Cutting a C₂₀H₁₄ dianion with four hexagons into fragments: lower bounds in the Hubbard model

The neutral parent is C₂₀H₁₄, with the SMILES [CH2]c1cc([CH2])c2ccc3cc4ccccc4cc3c2c1. Its 20 carbons, numbered in that order, have one π orbital each, and the 23 bonds are 1–2–3–4–5, 6–7–…–20, 2–20, 4–6, 6–19, 9–18 and 11–16. The Hamiltonian is H = −t Σ hᵢⱼ + U Σ nᵢ↑nᵢ↓, where hᵢⱼ = Σσ (c†ᵢσ cⱼσ + h.c.) hops along a bond. Here t = 1 and U = 3, so energies are in units of t.

We bound E₀, the lowest energy of this finite lattice model with 22 π electrons, using interacting pieces of at most six atoms.

Bounds are rounded outwards (lower ones down, upper ones up, after a tiny safety margin that can shift even round values). Gaps and percentages come from the printed numbers.

From above, the best determinant found, with Sᶻ = 1, gives −8.751 and a matrix-product state of bond dimension 300 gives E₀ ≤ −10.988, with a hopping energy of −23.8. For a lower bound, put xᵢ = nᵢ − 1 and qᵢ = xᵢ²/2. Since Σxᵢ = 2, the on-site terms equal 3Σqᵢ + 3, and any multiple μ(Σxᵢ − 2) can be subtracted. If H is cut into pieces, E₀ is at least the sum of their lowest eigenvalues, each taken over all electron numbers N and spins S (Anderson's bound).

Start with the bonds. Each term is shared equally among those of the 23 pieces that contain it. Here μ = 2.4, which leaves a constant of 7.8. Like pieces share a row.

piece | how many | N, S | energy ≥
−h₁₂ + 3q₁ + q₂ − 2.4x₁ − 0.8x₂ | 2 | 3, 1/2 | −1.645
−h₂₃ + q₂ + 1.5q₃ − 0.8x₂ − 1.2x₃ | 12 | 2, 0 | −1.492
−h₄₆ + q₄ + q₆ − 0.8(x₄ + x₆) | 5 | 2, 0 | −1.562
−h₇₈ + 1.5(q₇ + q₈) − 1.2(x₇ + x₈) | 4 | 3, 1/2 | −1.451

So E₀ ≥ 7.8 − 2×1.645 − 12×1.492 − 5×1.562 − 4×1.451 = −27.008. The pieces' ground states disagree: ⟨q₇⟩ is 0.181 in {6, 7} but 0.250 in {7, 8} (the trial state has 0.160). Moving a little of a term to the piece where it contributes the higher energy raises the sum.

The next table tunes the shares, then adds a free-electron piece that spans the whole graph (its minimum is −Σ|one-electron levels|), and then lets overlapping pieces trade terms Sᵢ·Sⱼ, xᵢxⱼ and longer hops that cancel in the sum. Each entry has its own tuned μ. A piece that lies inside a larger one is dropped. A linking piece is a bond that those rings miss, with its neighbours if that makes at most six.

pieces | how many | atoms in each | equal | tuned | free piece | trades | gap/hopping energy | seconds
bonds | 23 | 2 | −26.77 | −26.45 | −17.81 | −17.81 | 29% | 5.9
stars (an atom and its neighbours) | 18 | 3–4 | −15.56 | −13.93 | −13.87 | −13.49 | 11% | 9.1
connected triples | 34 | 3 | −18.01 | −17.20 | −15.57 | −14.99 | 17% | 14
hexagons with linking pieces | 6 | 4–6 | −14.52 | −13.89 | −13.47 | −13.20 | 9.3% | 19
connected sets of four | 56 | 4 | −17.52 | −13.63 | −13.60 | −13.13 | 9.0% | 110
bonds with all their neighbours | 21 | 4–6 | −15.27 | −13.12 | −13.12 | −12.47 | 6.2% | 73

For the bonds with all their neighbours, the three steps remove 50%, 0% and 15% of the equal shares' gap. The connected sets of four end above the hexagons with linking pieces, although the latter have up to six atoms.

Here is a whole certificate on the hexagons with linking pieces, with the shares from the column “free piece” rounded. Here μ = 1, which leaves a constant of 5. A piece's slack is its mean in the trial state less its bound.

piece | copies | N, S | energy ≥ | slack
−0.95h₁₂ − 0.8h₂₃ − 0.65h₂,₂₀ + 3q₁ + 2.7q₂ + 0.95q₃ + 0.45q₂₀ − x₁ − 0.8x₂ − 0.25x₃ − 0.1x₂₀ | 1 | 4, 1 | −1.782 | 0.135
−0.15(h₂₃ + h₃₄ + h₄₆) − 0.3h₂,₂₀ − 0.25h₆,₁₉ − 0.55h₁₉,₂₀ + 0.3q₂ + 0.65q₃ + 0.2q₄ + 0.5q₆ + 1.6q₁₉ + 2.55q₂₀ − 0.15(x₂ + x₄) − 0.3x₃ − 0.1x₆ − 0.4x₁₉ − 0.8x₂₀ | 1 | 7, 1/2 | −1.096 | 0.276
−0.8h₃₄ − h₄₅ − 0.75h₄₆ + 1.4q₃ + 2.8q₄ + 3q₅ + 0.55q₆ − 0.45x₃ − 0.8x₄ − x₅ − 0.1x₆ | 1 | 4, 1 | −1.867 | 0.167
−0.85h₆₇ − 0.4(h₆,₁₉ + h₁₈,₁₉) − 0.95h₇₈ − 0.7h₈₉ − 0.35h₉,₁₈ + 1.95q₆ + 3(q₇ + q₈) + 1.65q₉ + 1.35q₁₈ + 1.4q₁₉ − 0.75x₆ − (x₇ + x₈) − 0.6x₉ − 0.45(x₁₈ + x₁₉) | 1 | 7, 1/2 | −2.590 | 0.474
−0.65(h₉,₁₀ + h₁₀,₁₁ + h₁₆,₁₇ + h₁₇,₁₈) − 0.3(h₉,₁₈ + h₁₁,₁₆) + 1.35q₉ + 3(q₁₀ + q₁₇) + 1.3q₁₁ + 1.25q₁₆ + 1.65q₁₈ − 0.35(x₉ + x₁₁ + x₁₆) − 0.9x₁₀ − 0.85x₁₇ − 0.45x₁₈ | 1 | 6, 0 | −2.209 | 0.549
−0.75(h₁₁,₁₂ + h₁₅,₁₆) − 0.4h₁₁,₁₆ − 0.95(h₁₂,₁₃ + h₁₄,₁₅) − h₁₃,₁₄ + 1.7q₁₁ + 3(q₁₂ + q₁₃ + q₁₄ + q₁₅) + 1.75q₁₆ − 0.6(x₁₁ + x₁₆) − (x₁₂ + x₁₄) − 0.95(x₁₃ + x₁₅) | 1 | 7, 1/2 | −3.461 | 0.342
−0.05(h₁₂ + h₂₃ + h₂,₂₀ + h₃₄ + h₇₈ + h₁₂,₁₃ + h₁₄,₁₅) − 0.1h₄₆ − 0.15h₆₇ − 0.35(h₆,₁₉ + h₉,₁₀ + h₉,₁₈ + h₁₀,₁₁ + h₁₆,₁₇ + h₁₇,₁₈) − 0.3(h₈₉ + h₁₁,₁₆) − 0.25(h₁₁,₁₂ + h₁₅,₁₆) − 0.6h₁₈,₁₉ − 0.45h₁₉,₂₀ − 0.05(x₂ + x₄ + x₆ + x₉ + x₁₁ + x₁₃ + x₁₅ + x₁₆) − 0.1(x₁₀ + x₁₈ + x₂₀) − 0.15(x₁₇ + x₁₉) | 1 | free | −5.600 | 0.673

So E₀ ≥ 5 − 1.782 − 1.096 − 1.867 − 2.590 − 2.209 − 3.461 − 5.600 = −13.605. The slacks add up to 2.616, which is this certificate's gap up to rounding, and 26% of that lies in the free piece. The best entry in the table of all the cuts gives −12.47 ≤ E₀ ≤ −10.988.